One electron on the bare nuclei of C₃H₄O (SMILES C#CCO)

The 8 nuclei of C₃H₄O are fixed by this idealized Z-matrix, in bohr and degrees:
C1
C2 C1 2.25
C3 C2 2.75 C1 180
O4 C3 2.7 C2 110
H5 C1 2 C2 180
H6 C3 2.05 C2 111 O4 120
H7 C3 2.05 C2 111 O4 −120
H8 O4 1.85 C3 107 C2 50
One nonrelativistic electron in ℝ³ has H = −½Δ − Σ Zᵢ/rᵢ in atomic units. We enclose the deepest levels of this ion, C₃H₄O²⁹⁺.

Bounds are rounded outwards (lower ones down, upper ones up). Percentages come from the printed numbers.

Near a nucleus Z, the other 7 attract by Φ + U₁ + U₂ + …, where the multipole Uₗ has the angular mean square (Mₗrˡ)²/(2l+1), so M₁ is the field. Its 1s level should be near e = −Z²/2 − Φ. Distances are shown rounded, but all sums use them unrounded.
C1: Φ = 6/2.25 + 6/5 + 8/6.44 + 1/2 + 2×1/6.05 + 1/6.25 ≈ 6.099, so e ≈ −24.099. The fields, 1.2 from C2, 0.25 from H5, 0.24 from C3, 0.19 from O4 and 3 more, combine to M₁ = 1.43; M₂ = 0.733 and M₃ = 0.185.
C2: Φ = 6/2.25 + 6/2.75 + 8/4.46 + 1/4.25 + 2×1/3.98 + 1/4.63 ≈ 7.595, so e ≈ −25.595. The fields, 1.2 from C1, 0.79 from C3, 0.40 from O4, 0.063 from H6 and 3 more, combine to M₁ = 0.234; M₂ = 0.899 and M₃ = 0.128.
C3: Φ = 6/5 + 6/2.75 + 8/2.7 + 1/7 + 2×1/2.05 + 1/3.69 ≈ 7.734, so e ≈ −25.734. The fields, 1.1 from O4, 0.79 from C2, 0.24 from C1, 0.24 from H6 and 3 more, combine to M₁ = 1.01; M₂ = 0.312 and M₃ = 0.290.
O4: Φ = 6/6.44 + 6/4.46 + 6/2.7 + 1/8.32 + 2×1/3.87 + 1/1.85 ≈ 5.675, so e ≈ −37.675. The fields, 0.82 from C3, 0.30 from C2, 0.29 from H8, 0.14 from C1 and 3 more, combine to M₁ = 1.30; M₂ = 0.335 and M₃ = 0.167.

Cutting space into disjoint balls and their exterior, with Neumann conditions, lowers every level. For a nucleus alone in a ball of radius d, the slopes of hydrogen's regular s and p solutions at Zd give floors, in units of Z²: O (d = 1.1) has its first two levels above −0.501×64 and −0.151×64; C (d = 0.9) has its first two levels above −0.504×36 and −0.183×36; H (d = 0.6) has no level under −2.557. In O4's ball the others attract by at most Σ Z/(distance − 1.1) ≈ 6/5.34 + 6/3.36 + 6/1.6 + 1/7.22 + 2×1/2.77 + 1/0.75, which rounds up to 8.9. The exterior's potential is harmonic, so it is lowest on some ball's surface. For each ball, here are that attraction, the floors under its first two levels, and the floor under the potential on its surface.
ball | others | first | second | surface
C1 | 8.9 | −27.1 | −15.5 | −15.6
C2 | 11.2 | −29.4 | −17.8 | −17.9
C3 | 11.5 | −29.7 | −18.1 | −18.2
O4 | 8.9 | −41.0 | −18.6 | −16.2
H8 (the worst H) | 11.5 | −14.1 | – | −13.2
So at most 4 levels lie under ρ = −18.6, set by O4's second level, and the ground energy is at least −41, against −450 for the united atom.

With that count, Temple's lower bound lies about σ²/(−18.6 − e) under the energy of a trial function with variance σ². A plain 1s has σ² ≈ M₁²/Z² + 9M₂²/2Z⁴ + 45M₃²/Z⁶. The factor 1 + Σ Uₗ(1/(lZ²) + r/((l+1)Z)), over l ≤ L, cancels those multipoles and gains about 9M₁²/4Z⁴ + 15M₂²/2Z⁶ + 525M₃²/8Z⁸.
C1: σ² ≈ 1.43²/36 + 0.733²/288 + 0.185²/1037 ≈ 0.059, and with every remainder bounded it is at most 0.059, costing 0.059/5.50 = 0.011. Polarizing gains 0.0036 + 8.6×10⁻⁵ + 1.3×10⁻⁶, and leaves σ² ≤ 0.0028, 0.00026, 0.00019 for L = 1, 2, 3.
C2: σ² ≈ 0.234²/36 + 0.899²/288 + 0.128²/1037 ≈ 0.0043, and with every remainder bounded it is at most 0.0045, costing 0.0045/7.00 = 0.00064. Polarizing gains 9.5×10⁻⁵ + 0.00013 + 6.4×10⁻⁷, and leaves σ² ≤ 0.0030, 4.7×10⁻⁵, 2.7×10⁻⁵ for L = 1, 2, 3.
C3: σ² ≈ 1.01²/36 + 0.312²/288 + 0.290²/1037 ≈ 0.029, and with every remainder bounded it is at most 0.030, costing 0.030/7.13 = 0.0042. Polarizing gains 0.0018 + 1.6×10⁻⁵ + 3.3×10⁻⁶, and leaves σ² ≤ 0.00052, 0.00015, 4.3×10⁻⁵ for L = 1, 2, 3.
O4: σ² ≈ 1.30²/64 + 0.335²/910 + 0.167²/5825 ≈ 0.027, and with every remainder bounded it is at most 0.027, costing 0.027/19.1 = 0.0014. Polarizing gains 0.00093 + 3.2×10⁻⁶ + 1.1×10⁻⁷, and leaves σ² ≤ 0.00017, 1.4×10⁻⁵, 7.4×10⁻⁶ for L = 1, 2, 3.

Lehmann's method treats the 4 functions together: if (H−λ)(H−ρ) is negative on the span of m of them, m levels lie between λ and ρ. Terms between sites are bounded by Cauchy–Schwarz. This and Ritz's upper bounds take 0.4 s of interval arithmetic. The table has each level's enclosure without polarization, its widths before rounding as L grows, and the best enclosure.
level | near | L=0 | widths at L=1, 2, 3 | best | width/Φ
1 | O4 | [−37.6760, −37.6745] | 9×10⁻⁶, 6×10⁻⁷, 3×10⁻⁷ | [−37.6754877, −37.6754873] | 7×10⁻⁶%
2 | C3 | [−25.7382, −25.7340] | 8×10⁻⁵, 2×10⁻⁵, 1×10⁻⁵ | [−25.735894, −25.735883] | 0.0001%
3 | C2 | [−25.59552, −25.59486] | 0.0004, 1×10⁻⁵, 1×10⁻⁵ | [−25.59510, −25.59508] | 0.0003%
4 | C1 | [−24.110, −24.099] | 0.0005, 5×10⁻⁵, 4×10⁻⁵ | [−24.10273, −24.10268] | 0.0008%

The C levels spread over at least 1.63, from C3 up to C1. To more digits C1's e is in [−24.0990239, −24.0990238], so level 4 lies between 0.00365 and 0.00371 below it. The balls' −41 was 8.8% too low.